Ground state of 6 logarithmic charges on the real line beside 1 fixed charge

6 classical unit charges move on the real line, with the pair energy −ln|x − x′|. Each also has the energy U(x) = x²/2 − 2x − (3/2) ln|x|, from a displaced harmonic trap and a charge 3/2 fixed at 0. Find the lowest energy E₀, and how many charges lie on each side of 0.

Bounds, including the cost of any other n, are rounded outwards (lower ones down, upper ones up). Gaps come from the printed bounds.

With the order fixed, and the number n of charges left of 0, every term is convex, so the energy lies above its tangent plane and a stationary point is that sector's minimum. Following Stieltjes, let y = Π(x − x_i). The force on x_i from the other mobile charges is y″/(2y′), and must equal U′ = x − 2 − (3/2)/x. So xy″ + (−2x² + 4x + 3)y′ vanishes at all 6 zeros of y, and is a multiple of y. The leading power fixes the factor as −12x + λ, with λ still free.

Moving −12xy to the left leaves a tridiagonal eigenvalue problem for λ:
1 ↦ 12x
x ↦ 10x² + 4x + 3
x² ↦ 8x³ + 8x² + 8x
x³ ↦ 6x⁴ + 12x³ + 15x²
x⁴ ↦ 4x⁵ + 16x⁴ + 24x³
x⁵ ↦ 2x⁶ + 20x⁵ + 35x⁴
x⁶ ↦ 24x⁶ + 48x⁵
The leading minors of λ minus this matrix, by the three-term recursion, are
λ
λ² − 4λ − 36
λ³ − 12λ² − 84λ + 288
λ⁴ − 24λ³ − 60λ² + 1776λ + 864
λ⁵ − 40λ⁴ + 180λ³ + 4464λ² − 15456λ − 55296
λ⁶ − 60λ⁵ + 840λ⁴ + 4224λ³ − 96336λ² + 5184λ + 984960
λ⁷ − 84λ⁶ + 2184λ⁵ − 12096λ⁴ − 214992λ³ + 1888704λ² + 2344320λ − 18330624

The last has 7 real roots. Each gives a y with a different n, as isolating its zeros in interval arithmetic shows, so every sector is covered. Σx and E use the unrounded zeros.
λ | Σx | zeros | n | E, at least
−9.204 | 16.602 | 0.821, 1.572, 2.324, 3.096, 3.92, 4.869 | 0 | −19.4927
−3.313 | 13.656 | −0.973, 1.219, 2.061, 2.885, 3.744, 4.722 | 1 | −19.688932
3.084 | 10.458 | −1.348, −0.567, 1.687, 2.612, 3.528, 4.545 | 2 | −17.2208
10.342 | 6.829 | −1.654, −0.908, −0.366, 2.205, 3.235, 4.317 | 3 | −11.9802
18.484 | 2.758 | −1.927, −1.202, −0.657, −0.257, 2.793, 4.007 | 4 | −3.7281
27.446 | −1.723 | −2.176, −1.468, −0.925, −0.5, −0.192, 3.538 | 5 | 7.8172
37.16 | −6.58 | −2.409, −1.713, −1.174, −0.738, −0.396, −0.15 | 6 | 23.0126
Each sector attains its E, so −19.688932 ≤ E₀ ≤ −19.688931, with n = 1. Any other n costs at least 0.19 more. For n = 1, y ≈ x⁶ − 13.66x⁵ + 67.59x⁴ − 137.9x³ + 61.17x² + 137.6x − 124.7.

Cluster bounds, for comparison. Averaging over all subsets of m charges, E is 30/(m(m − 1)) times the mean energy of a subset in the weaker field tU, with t = (m − 1)/5. The same equation gives a subset's minimum. The last column is the gap per pair, relative to the unit coupling.
m | t | best positions | minimum | factor | lower bound | gap
2 | 1/5 | 1.339, 4.144 | −1.84211 | 15 | −27.632 | 53%
3 | 2/5 | 1.089, 2.701, 4.479 | −4.72741 | 5 | −23.638 | 26%
4 | 3/5 | 0.96, 2.113, 3.313, 4.662 | −8.65307 | 5/2 | −21.633 | 13%
5 | 4/5 | −0.964, 1.393, 2.42, 3.451, 4.601 | −13.59395 | 3/2 | −20.391 | 4.7%